A lower bound worked in full for ClCO⁺, (4e, 4o)

The model geometry is linear, with these bond lengths in Å: C–O 1.12; C–Cl 1.56. H is the Coulomb Hamiltonian of 4 electrons in the 4 natural orbitals of a ¹A₁ CASSCF/cc-pVDZ solution, with 13 inner orbitals (9 a₁, 2 b₁, 2 b₂) kept full.

Orbitals (C2v labels; main atomic weights):
1 (b₁), 2 (b₂): π(C–O); O 2p 69%, C 2p 28%
3 (b₁), 4 (b₂): π*(C–O, C–Cl); C 2p 59%, O 2p 28%

With E_pq = Σ_σ a†_pσ a_qσ, and leaving out the constant energy of the nuclei and inner orbitals, H = Σ h_pq E_pq + ½ Σ (pq|rs)(E_pq E_rs − δ_qr E_ps). The integrals below, rounded to whole millihartrees (mEh), define this finite model, whose lower bounds say nothing about the continuum. Those not related to them by permutation symmetry are zero.
h₁₁ = −2741, h₂₂ = −2741, h₃₃ = −2079, h₄₄ = −2079, h₁₃ = 373, h₂₄ = −373
(11|11) = 644, (22|22) = 644, (33|33) = 612, (44|44) = 612, (11|22) = 590, (11|33) = 598, (11|44) = 555, (22|33) = 555, (22|44) = 598, (33|44) = 563
(12|12) = 27, (13|13) = 183, (14|14) = 17, (23|23) = 17, (24|24) = 183, (34|34) = 24
(11|13) = −136, (11|24) = 118, (12|14) = 9, (12|23) = −9, (12|34) = −21, (13|22) = −118, (13|24) = −149, (13|33) = −72, (13|44) = −66, (14|23) = −17, (14|34) = −3, (22|24) = 136, (23|34) = 3, (24|33) = 66, (24|44) = 72

Enclose its lowest singlet energy E by a trial state and a certificate short enough to check.

Energy bounds are rounded outwards (lower ones down, upper ones up), and floors on eigenvalues and the certificate's constant are rounded down. Gaps come from the printed energies.

The determinant Φ with occupations |2200⟩ has E₀ = 2h₁₁ + 2h₂₂ + (11|11) + (22|22) + 4(11|22) − 2(12|12) = −7370. These orthogonal functions have its spin:
E₃₁E₄₂Φ, with squared norm 4 and coupling to Φ 4(13|24) − 2(14|23) = −562
E₃₁²Φ/2, with coupling to Φ (13|13) = 183, lies −2h₁₁ + 2h₃₃ − (11|11) + (33|33) − 4(11|22) + 4(22|33) + 2(12|12) − 2(23|23) = 1172 above it
E₄₂²Φ/2, with coupling to Φ (24|24) = 183
E₃₁²E₄₂²Φ/4, with coupling to Φ 0
On Φ and these, H − E₀ has the lower triangle [0; −562, 6050; 183, −554, 1172; 183, −554, 0, 1172; 0, −562, 183, 183, 2482]. The coefficients 1, 0.07, −0.12, −0.12, 0.03 give E ≤ −7370 − 87.2688/1.0493 ≤ −7453.16. Full CI, which is numerically exact, gives E ≤ −7456.079, so the correlation energy E₀ − E is 86.079 mEh.

On 4 electrons, H is a sum over pairs of K = (h + h′)/3 + v, where h and h′ act on the pair's two electrons and v is their repulsion. A singlet has on average 3 singlet and 3 triplet pairs. Each costs at least K's lowest eigenvalue for its spin (the D condition). The normalized pair 11 has 2×(−2741)/3 + 644 = −1183.3, and 12 has (−2741 − 2741)/3 + 590 ± 27. Here are K's blocks, as rounded lower triangles, each with a floor on its eigenvalues that was proved by exact elimination.
Singlet 11, 13, 22, 24, 33, 44: [−1183.3; −16.5, −825.7; 27.0, −12.7, −1183.3; 12.7, −38.0, 16.5, −825.7; 183.0, 74.0, 17.0, 4.2, −774.0; 17.0, −4.2, 183.0, −74.0, 24.0, −774.0] ≥ −1271.1
Singlet 12, 14, 23, 34: [−1210.3; 2.7, −1034.7; −2.7, −170.0, −1034.7; −166.0, 55.3, −55.3, −799.0] ≥ −1271.2
Triplet 12, 14, 23, 34: [−1264.3; −15.3, −1068.7; −15.3, 128.0, −1068.7; −132.0, 61.3, 61.3, −847.0] ≥ −1302.7
Triplet 13, 24: [−1191.7; −4.0, −1191.7] ≥ −1195.7
So E ≥ −3×1271.2 − 3×1302.7 = −7721.7, a gap of 309% of the correlation energy.

Holes give the Q condition. The full shell has the Fock elements F₁₁ = −2741 + 644 + 2×590 − 27 + 2×598 − 183 + 2×555 − 17 = 1162, F₂₂ = −2741 + 644 + 2×590 − 27 + 2×555 − 17 + 2×598 − 183 = 1162, F₃₃ = −2079 + 612 + 2×598 − 183 + 2×555 − 17 + 2×563 − 24 = 1741, F₄₄ = −2079 + 612 + 2×555 − 17 + 2×598 − 183 + 2×563 − 24 = 1741, F₁₃ = −191 and F₂₄ = 191, and the energy tr(h + F) = −3834. Its 4 holes have −F for h and the same repulsion, and form 3 singlet and 3 triplet pairs.
Singlet 11, 13, 22, 24, 33, 44: [−130.7; −102.3, −186.7; 27.0, −12.7, −130.7; 12.7, −38.0, 102.3, −186.7; 183.0, −11.8, 17.0, 4.2, −548.7; 17.0, −4.2, 183.0, 11.8, 24.0, −548.7] ≥ −632.3
Singlet 12, 14, 23, 34: [−157.7; 63.3, −395.7; −63.3, −170.0, −395.7; −166.0, −5.3, 5.3, −573.7] ≥ −633.2
Triplet 12, 14, 23, 34: [−211.7; 45.3, −429.7; 45.3, 128.0, −429.7; −132.0, 0.7, 0.7, −621.7] ≥ −661.6
Triplet 13, 24: [−552.7; −4.0, −552.7] ≥ −556.7
So E ≥ −3834 − 3×633.2 − 3×661.6 = −7718.4, a gap of 305%.

Subtracting squares first does better. Let γ_pq = ⟨E_pq⟩ and Γ_pq,rs = Σ_στ ⟨a†_pσ a†_qτ a_sτ a_rσ⟩ = Γ_qp,sr = Γ_rs,pq in a real state, so that ⟨H⟩ = Σ h_pq γ_pq + ½ Σ (pr|qs) Γ_pq,rs. ‖B‖² is ⟨B†B⟩ summed over any spin components, and P†_pq = a†_p↑a†_q↓ + a†_q↑a†_p↓ (one term if p = q).
s₁ = ‖E₂₄ − 0.54E₁₃ − 0.23E₃₁ + 0.22E₄₂‖² = 0.0529γ₁₁ + 0.0484γ₂₂ + 0.2916γ₃₃ + γ₄₄ + 0.3445Γ₁₃,₃₁ + 1.0484Γ₂₄,₄₂ + 0.2484Γ₁₁,₃₃ − 0.6976Γ₁₂,₃₄ − 1.1812Γ₁₄,₃₂ + 0.44Γ₂₂,₄₄
s₂ = ‖E₄₃ − 0.9E₂₁ + 0.82E₂₃ − 0.33E₁₂‖² = 0.81γ₁₁ + 0.1089γ₂₂ + 1.6724γ₃₃ − 1.476γ₁₃ + 0.9189Γ₁₂,₂₁ + 0.6724Γ₂₃,₃₂ + Γ₃₄,₄₃ + 0.594Γ₁₁,₂₂ − 1.476Γ₁₂,₂₃ − 0.5412Γ₁₃,₂₂ − 0.66Γ₁₃,₂₄ − 1.8Γ₁₄,₂₃ + 1.64Γ₂₃,₃₄
s₃ = ‖P†₂₂ + 0.19P†₂₄ + 0.11P†₄₄‖² = 1.0843 − 1.0361γ₂₂ − 0.0482γ₄₄ − 0.4218γ₂₄ + 0.5Γ₂₂,₂₂ + 0.0361Γ₂₄,₂₄ + 0.0361Γ₂₄,₄₂ + 0.00605Γ₄₄,₄₄ + 0.38Γ₂₂,₂₄ + 0.11Γ₂₂,₄₄ + 0.0418Γ₂₄,₄₄
s₄ = ‖E₁₃ + 0.26E₄₄ + 0.15E₃₁ − 0.14E₄₂‖² = 0.0225γ₁₁ + 0.0196γ₂₂ + γ₃₃ + 0.0676γ₄₄ − 0.0728γ₂₄ + 1.0225Γ₁₃,₃₁ + 0.0196Γ₂₄,₄₂ + 0.0676Γ₄₄,₄₄ + 0.3Γ₁₁,₃₃ − 0.28Γ₁₂,₃₄ − 0.042Γ₁₄,₃₂ + 0.598Γ₁₄,₃₄ − 0.0728Γ₂₄,₄₄
s₅ = ‖P†₁₂ + 0.49P†₁₄ − 0.11P†₃₄‖² = 2.5044 − 1.2401γ₁₁ − γ₂₂ − 0.0121γ₃₃ − 0.2522γ₄₄ + 0.1078γ₁₃ − 0.98γ₂₄ + Γ₁₂,₁₂ + Γ₁₂,₂₁ + 0.2401Γ₁₄,₁₄ + 0.2401Γ₁₄,₄₁ + 0.0121Γ₃₄,₃₄ + 0.0121Γ₃₄,₄₃ + 0.98Γ₁₂,₁₄ − 0.22Γ₁₂,₃₄ + 0.98Γ₁₂,₄₁ − 0.22Γ₁₂,₄₃ − 0.1078Γ₁₄,₃₄ − 0.1078Γ₁₄,₄₃
s₆ = ‖P†₁₁ + 0.13P†₃₃ − 0.11P†₁₃‖² = 1.0411 − 1.0121γ₁₁ − 0.029γ₃₃ + 0.2486γ₁₃ + 0.5Γ₁₁,₁₁ + 0.0121Γ₁₃,₁₃ + 0.0121Γ₁₃,₃₁ + 0.00845Γ₃₃,₃₃ − 0.22Γ₁₁,₁₃ + 0.13Γ₁₁,₃₃ − 0.0286Γ₁₃,₃₃
s₇ = ‖P†₁₄ − 0.47P†₁₂ + 0.18P†₃₄‖² = 2.5066 − 1.2209γ₁₁ − 0.2209γ₂₂ − 0.0324γ₃₃ − 1.0324γ₄₄ − 0.36γ₁₃ + 0.94γ₂₄ + 0.2209Γ₁₂,₁₂ + 0.2209Γ₁₂,₂₁ + Γ₁₄,₁₄ + Γ₁₄,₄₁ + 0.0324Γ₃₄,₃₄ + 0.0324Γ₃₄,₄₃ − 0.94Γ₁₂,₁₄ − 0.1692Γ₁₂,₃₄ − 0.94Γ₁₂,₄₁ − 0.1692Γ₁₂,₄₃ + 0.36Γ₁₄,₃₄ + 0.36Γ₁₄,₄₃
s₈ = ‖E₂₃ + 0.57E₂₁ − 0.29E₄₃ + 0.05E₁₂‖² = 0.3249γ₁₁ + 0.0025γ₂₂ + 1.0841γ₃₃ + 1.14γ₁₃ + 0.3274Γ₁₂,₂₁ + Γ₂₃,₃₂ + 0.0841Γ₃₄,₄₃ + 0.057Γ₁₁,₂₂ + 1.14Γ₁₂,₂₃ + 0.1Γ₁₃,₂₂ − 0.029Γ₁₃,₂₄ − 0.3306Γ₁₄,₂₃ − 0.58Γ₂₃,₃₄
s₉ = ‖E₁₄ − 0.24E₁₂ + 0.08E₂₁‖² = 0.0064γ₁₁ + 0.0576γ₂₂ + γ₄₄ − 0.48γ₂₄ + 0.064Γ₁₂,₂₁ + Γ₁₄,₄₁ − 0.0384Γ₁₁,₂₂ + 0.16Γ₁₁,₂₄ − 0.48Γ₁₂,₄₁

In ⟨H⟩ − 299s₁ − 39s₂ − 221.2s₃ − 192s₄ − 60.4s₅ − 174.3s₆ − 4s₇ − 32s₈ − 74.7s₉, these coefficients change:
constant: −1.0843×221.2 − 2.5044×60.4 − 1.0411×174.3 − 2.5066×4 ≥ −582.61
γ₁₁: −2741 − 0.0529×299 − 0.81×39 − 0.0225×192 + 1.2401×60.4 + 1.0121×174.3 + 1.2209×4 − 0.3249×32 − 0.0064×74.7 ≈ −2547.41
γ₂₂: −2741 − 0.0484×299 − 0.1089×39 + 1.0361×221.2 − 0.0196×192 + 60.4 + 0.2209×4 − 0.0025×32 − 0.0576×74.7 ≈ −2477.4
γ₃₃: −2079 − 0.2916×299 − 1.6724×39 − 192 + 0.0121×60.4 + 0.029×174.3 + 0.0324×4 − 1.0841×32 ≈ −2452.19
γ₄₄: −2079 − 299 + 0.0482×221.2 − 0.0676×192 + 0.2522×60.4 + 1.0324×4 − 74.7 ≈ −2435.65
γ₁₃: 746 + 1.476×39 − 0.1078×60.4 − 0.2486×174.3 + 0.36×4 − 1.14×32 ≈ 718.68
γ₂₄: −746 + 0.4218×221.2 + 0.0728×192 + 0.98×60.4 − 0.94×4 + 0.48×74.7 ≈ −547.43
Γ₁₁,₁₁: 322 − 0.5×174.3 = 234.85
Γ₁₂,₁₂: 590 − 60.4 − 0.2209×4 ≈ 528.72
Γ₁₂,₂₁: 27 − 0.9189×39 − 60.4 − 0.2209×4 − 0.3274×32 − 0.064×74.7 ≈ −85.38
Γ₁₃,₁₃: 598 − 0.0121×174.3 ≈ 595.89
Γ₁₃,₃₁: 183 − 0.3445×299 − 1.0225×192 − 0.0121×174.3 ≈ −118.43
Γ₁₄,₁₄: 555 − 0.2401×60.4 − 4 ≈ 536.5
Γ₁₄,₄₁: 17 − 0.2401×60.4 − 4 − 74.7 ≈ −76.2
Γ₂₂,₂₂: 322 − 0.5×221.2 = 211.4
Γ₂₃,₃₂: 17 − 0.6724×39 − 32 ≈ −41.22
Γ₂₄,₂₄: 598 − 0.0361×221.2 ≈ 590.01
Γ₂₄,₄₂: 183 − 1.0484×299 − 0.0361×221.2 − 0.0196×192 ≈ −142.22
Γ₃₃,₃₃: 306 − 0.00845×174.3 ≈ 304.53
Γ₃₄,₃₄: 563 − 0.0121×60.4 − 0.0324×4 ≈ 562.14
Γ₃₄,₄₃: 24 − 39 − 0.0121×60.4 − 0.0324×4 − 0.0841×32 ≈ −18.55
Γ₄₄,₄₄: 306 − 0.00605×221.2 − 0.0676×192 ≈ 291.68
Γ₁₁,₁₃: −272 + 0.22×174.3 ≈ −233.65
Γ₁₁,₂₂: 27 − 0.594×39 − 0.057×32 + 0.0384×74.7 ≈ 4.88
Γ₁₁,₂₄: 18 − 0.16×74.7 ≈ 6.05
Γ₁₁,₃₃: 183 − 0.2484×299 − 0.3×192 − 0.13×174.3 ≈ 28.47
Γ₁₂,₁₄: 236 − 0.98×60.4 + 0.94×4 ≈ 180.57
Γ₁₂,₂₃: −18 + 1.476×39 − 1.14×32 ≈ 3.08
Γ₁₂,₃₄: −298 + 0.6976×299 + 0.28×192 + 0.22×60.4 + 0.1692×4 ≈ −21.69
Γ₁₂,₄₁: 18 − 0.98×60.4 + 0.94×4 + 0.48×74.7 ≈ −1.58
Γ₁₂,₄₃: −34 + 0.22×60.4 + 0.1692×4 ≈ −20.04
Γ₁₃,₂₂: −18 + 0.5412×39 − 0.1×32 ≈ −0.09
Γ₁₃,₂₄: −42 + 0.66×39 + 0.029×32 ≈ −15.33
Γ₁₃,₃₃: −144 + 0.0286×174.3 ≈ −139.02
Γ₁₄,₂₃: −42 + 1.8×39 + 0.3306×32 ≈ 38.78
Γ₁₄,₃₂: −298 + 1.1812×299 + 0.042×192 ≈ 63.24
Γ₁₄,₃₄: −132 − 0.598×192 + 0.1078×60.4 − 0.36×4 ≈ −241.74
Γ₁₄,₄₃: −6 + 0.1078×60.4 − 0.36×4 ≈ −0.93
Γ₂₂,₂₄: 272 − 0.38×221.2 ≈ 187.94
Γ₂₂,₄₄: 183 − 0.44×299 − 0.11×221.2 ≈ 27.11
Γ₂₃,₃₄: 6 − 1.64×39 + 0.58×32 = −39.4
Γ₂₄,₄₄: 144 − 0.0418×221.2 + 0.0728×192 ≈ 148.73
Sharing each, unrounded, among its equal moments gives new integrals, and a new K.
Singlet 11, 13, 22, 24, 33, 44: [−1228.57; 4.18, −1189.08; 4.88, −0.07, −1228.80; 4.28, −24.67, 3.87, −1189.89; 28.47, 71.10, 17.00, 4.24, −1025.74; 17.00, −4.24, 27.11, −23.86, 24.00, −1040.40] ≥ −1234.63
Singlet 12, 14, 23, 34: [−1231.60; −1.74, −1200.72; 3.32, 51.01, −1129.42; −20.86, −1.56, −44.94, −1085.69] ≥ −1234.64
Triplet 12, 14, 23, 34: [−1060.84; −0.17, −1048.32; −0.24, −12.23, −1046.97; −0.83, −0.63, 5.54, −1048.59] ≥ −1060.94
Triplet 13, 24: [−952.21; 9.33, −905.45] ≥ −954.01
So E ≥ −582.61 − 3×1234.64 − 3×1060.94 = −7469.35, a gap of 15%, and with the short trial state −7469.35 ≤ E ≤ −7453.16.

What each square buys, with the weights optimized afresh each time:
square | E ≥ with those up to it | E ≥ with all but it
s₁ | −7574.0 | −7676
s₂ | −7565.1 | −7524.8
s₃ | −7530.9 | −7523.2
s₄ | −7507.3 | −7511.0
s₅ | −7497.9 | −7505.3
s₆ | −7488.2 | −7494.1
s₇ | −7484.6 | −7469.9
s₈ | −7475.8 | −7484.6
s₉ | −7469.0 | −7475.8

A semidefinite program over all squares of aa, a†a† and a†a (DQG) certifies −7458.58 (a gap of 2.9%, in 0.02 s). Adding T1 and T2′, the sums of two squares of cubic operators whose three-electron terms cancel, gives −7456.836 (a gap of 0.88%, in 0.04 s).